Handy–Bessis bounds for the potential −1/r − 3r − 0.5r² + r⁴ (three dimensions, ℓ = 2)

A particle in three dimensions has H = ½p² + V(r), with V = −1/r − 3r − 0.5r² + r⁴ and ħ = m = 1. Its angular momentum is ℓ = 2. Bound the lowest level of this sector, E₀.

Bounds, including derived ones, are rounded outwards (lower ones down, upper ones up). Widths come from the printed numbers.

The reduced radial function u obeys −0.5u″ + Uu = Eu, with U = 3r⁻² − r⁻¹ − 3r − 0.5r² + r⁴, and vanishes at the origin like r³. The lowest state has no node, so μₜ = ∫rᵗ Gu dr, with G = r³, are the moments of a positive measure. For a test function Gh, (H − E)Gh = GR with
  R = −0.5h″ − 3r⁻¹h′ + (r⁴ − 0.5r² − 3r − r⁻¹ − E)h.
At E = E₀, ∫GRu dr = 0. Taking h = rᵗ gives
  μₜ₊₄ − 0.5μₜ₊₂ − 3μₜ₊₁ − Eμₜ − μₜ₋₁ − 0.5t(t + 5)μₜ₋₂ = 0
With μ₀ = 1, in terms of E, μ₁, μ₋₁, μ₂ and μ₃,
  μ₄ = E + 3μ₁ + μ₋₁ + 0.5μ₂
  μ₅ = 1 + Eμ₁ + 3μ₋₁ + 3μ₂ + 0.5μ₃
  μ₆ = 7 + 0.5E + 2.5μ₁ + 0.5μ₋₁ + 0.25μ₂ + Eμ₂ + 3μ₃
  μ₇ = 0.5 + 3E + 21μ₁ + 0.5Eμ₁ + 4.5μ₋₁ + 4μ₂ + 0.25μ₃ + Eμ₃

Their Hankel matrix must be positive, also when weighted by r⁻¹. For instance,
  μ₂μ₄ − μ₃² = Eμ₂ + 3μ₁μ₂ + 0.5μ₂² + μ₂μ₋₁ − μ₃² ≥ 0
  μ₃μ₅ − μ₄² = −E² − 6Eμ₁ − Eμ₂ + μ₃ − 2Eμ₋₁ − 9μ₁² − 3μ₁μ₂ + Eμ₁μ₃ − 6μ₁μ₋₁ − 0.25μ₂² + 3μ₂μ₃ − μ₂μ₋₁ + 0.5μ₃² + 3μ₃μ₋₁ − μ₋₁² ≥ 0
Where that fails, some h has R > 0, which the integral above forbids at E₀. At E = 0.3,
  h = r² − 4r + 4.2
  h′ = 2r − 4
  h″ = 2
  R = r⁶ − 4r⁵ + 3.7r⁴ − r³ + 9.6r² − 12.4r − 4.26 + 7.8r⁻¹
R is positive for r > 0, with minimum 0.16 at r ≈ 1.21. As h > 0 too, the local energy E + R/h exceeds E, and E₀ > 0.3 (Barta).
At E = 3,
  h = r⁴ − 6r³ + 11r² − 3.6r − 4.75
  h′ = 4r³ − 18r² + 22r − 3.6
  h″ = 12r² − 36r + 22
  R = r⁸ − 6r⁷ + 10.5r⁶ − 3.6r⁵ + 4.75r⁴ − 14.2r³ − 31.825r² + 86.05r − 59.15 + 15.55r⁻¹
R is positive for r > 0, with minimum 0.040 at r ≈ 1.62. Here h changes sign at r ≈ 1.90. Kept only where h < 0, so that hR < 0, the test function is a trial state of energy below E, so E₀ < 3.
The table has the best bounds found as more moments are used, each with an exactly checked h. Diagonalization guides the search for E. The interval's width is relative to the first excitation energy in this sector, E₁ − E₀ ≈ 5.71.

moments up to | matrix size | E₀ | width | seconds
r⁴ | 3 | none | — | 0.01
r⁶ | 4 | ≥ 0.7 | — | 0.02
r⁸ | 5 | [0.9, 2.6] | 0.30 | 0.04
r¹⁰ | 6 | [1.50, 1.90] | 0.070 | 0.05
r¹² | 7 | [1.615, 1.708] | 0.016 | 0.06
r¹⁴ | 8 | [1.647, 1.668] | 0.0037 | 0.07
r¹⁶ | 9 | [1.6568, 1.6609] | 7.2×10⁻⁴ | 0.09
r²⁰ | 11 | [1.65842, 1.65859] | 3.0×10⁻⁵ | 0.1
r²⁴ | 13 | [1.6584741, 1.658482] | 1.4×10⁻⁶ | 0.2
r²⁸ | 15 | [1.65847563, 1.65847592] | 5.1×10⁻⁸ | 0.2

With moments up to r¹⁰: without the matrix weighted by r⁻¹, only E₀ ≥ 1.26 is found. Any positive factor may multiply both the measure and the test function, which changes the recursion. With moments up to r¹⁰, and factors scaled to the diagonalized state's size:

factor | E₀ | width
exp(−r) | [1.57, 1.91] | 0.060
exp(−3r) | [1.49, 1.81] | 0.056
exp(−7r) | [1.30, 2.13] | 0.15
exp(−0.5r²) | [1.60, 1.72] | 0.021
exp(−r²) | [1.638, 1.683] | 0.0079
exp(−3r²) | [−16.8, 2.7] | 3.4

With the factor exp(−r²),
  R = −0.5h″ + (2r − 3r⁻¹)h′ + (r⁴ − 2.5r² − 3r + 7 − r⁻¹ − E)h
  μₜ₊₄ − 2.5μₜ₊₂ − 3μₜ₊₁ + [(2t + 7) − E]μₜ − μₜ₋₁ − 0.5t(t + 5)μₜ₋₂ = 0
At E = 1.54,
  h = r⁴ − 6r³ + 11.3r² − 8.13r + 4.9
  h′ = 4r³ − 18r² + 22.6r − 8.13
  h″ = 12r² − 36r + 22.6
  R = r⁸ − 6r⁷ + 8.8r⁶ + 3.87r⁵ + 8.11r⁴ − 83.335r³ + 107.038r² − 14.6498r − 44.216 + 19.49r⁻¹
R is positive for r > 0, with minimum 0.036 at r ≈ 0.857. Also h > 0, so E₀ > 1.54.
At E = 1.69,
  h = r⁶ − 9.5r⁵ + 33r⁴ − 51.7r³ + 40.6r² − 18.37r − 5
  h′ = 6r⁵ − 47.5r⁴ + 132r³ − 155.1r² + 81.2r − 18.37
  h″ = 30r⁴ − 190r³ + 396r² − 310.2r + 81.2
  R = r¹⁰ − 9.5r⁹ + 30.5r⁸ − 30.95r⁷ + 3.91r⁶ − 134.565r⁵ + 464.33r⁴ − 456.102r³ − 96.704r² + 460.5153r − 292.38 + 60.11r⁻¹
R is positive for r > 0, with minimum 0.015 at r ≈ 1.17. Here h changes sign at r ≈ 2.44, so E₀ < 1.69.

moments up to | E₀ with this factor | width | seconds
r⁴ | none | — | 0.01
r⁶ | [0.7, 2.01] | 0.23 | 0.02
r⁸ | [1.57, 1.82] | 0.044 | 0.03
r¹⁰ | [1.638, 1.683] | 0.0079 | 0.04
r¹² | [1.6535, 1.6606] | 0.0012 | 0.05
r¹⁴ | [1.65828, 1.6594] | 2.0×10⁻⁴ | 0.06
r¹⁶ | [1.65833, 1.658497] | 2.9×10⁻⁵ | 0.09
r²⁰ | [1.6584731, 1.6584767] | 6.3×10⁻⁷ | 0.1
r²⁴ | [1.65847565, 1.65847573] | 1.4×10⁻⁸ | 0.2

Let E* be the lowest level for ℓ = 3. With test functions r⁴ exp(−r²) h,
  R = −0.5h″ + (2r − 4r⁻¹)h′ + (r⁴ − 2.5r² − 3r + 9 − r⁻¹ − E)h
  μₜ₊₄ − 2.5μₜ₊₂ − 3μₜ₊₁ + [(2t + 9) − E]μₜ − μₜ₋₁ − 0.5t(t + 7)μₜ₋₂ = 0
  μ₄ = −9 + E + 3μ₁ + μ₋₁ + 2.5μ₂
  μ₅ = 1 − 11μ₁ + Eμ₁ + 4μ₋₁ + 3μ₂ + 2.5μ₃
  μ₆ = −13.5 + 2.5E + 8.5μ₁ + 2.5μ₋₁ − 6.75μ₂ + Eμ₂ + 3μ₃
At E = 3.8,
  h = r⁴ − 5.6r³ + 10.2r² − 7.65r + 4.33
  h′ = 4r³ − 16.8r² + 20.4r − 7.65
  h″ = 12r² − 33.6r + 20.4
  R = r⁸ − 5.6r⁷ + 7.7r⁶ + 3.35r⁵ + 8.83r⁴ − 75.195r³ + 89.565r² + 5.73r − 61.634 + 26.27r⁻¹
R is positive for r > 0, with minimum 0.0038 at r ≈ 1.45. Also h > 0, so E* > 3.8.
At E = 4.2,
  h = r² − 2r − 0.5
  h′ = 2r − 2
  h″ = 2
  R = r⁶ − 2r⁵ − 3r⁴ + 2r³ + 16.05r² − 13.1r − 9.4 + 8.5r⁻¹
R is positive for r > 0, with minimum 0.042 at r ≈ 0.970. Here h changes sign at r ≈ 2.22, so E* < 4.2.
Moments up to r²⁴ put E* in [3.85008467, 3.85008475], and E* − E₀ in [2.19160894, 2.19160910].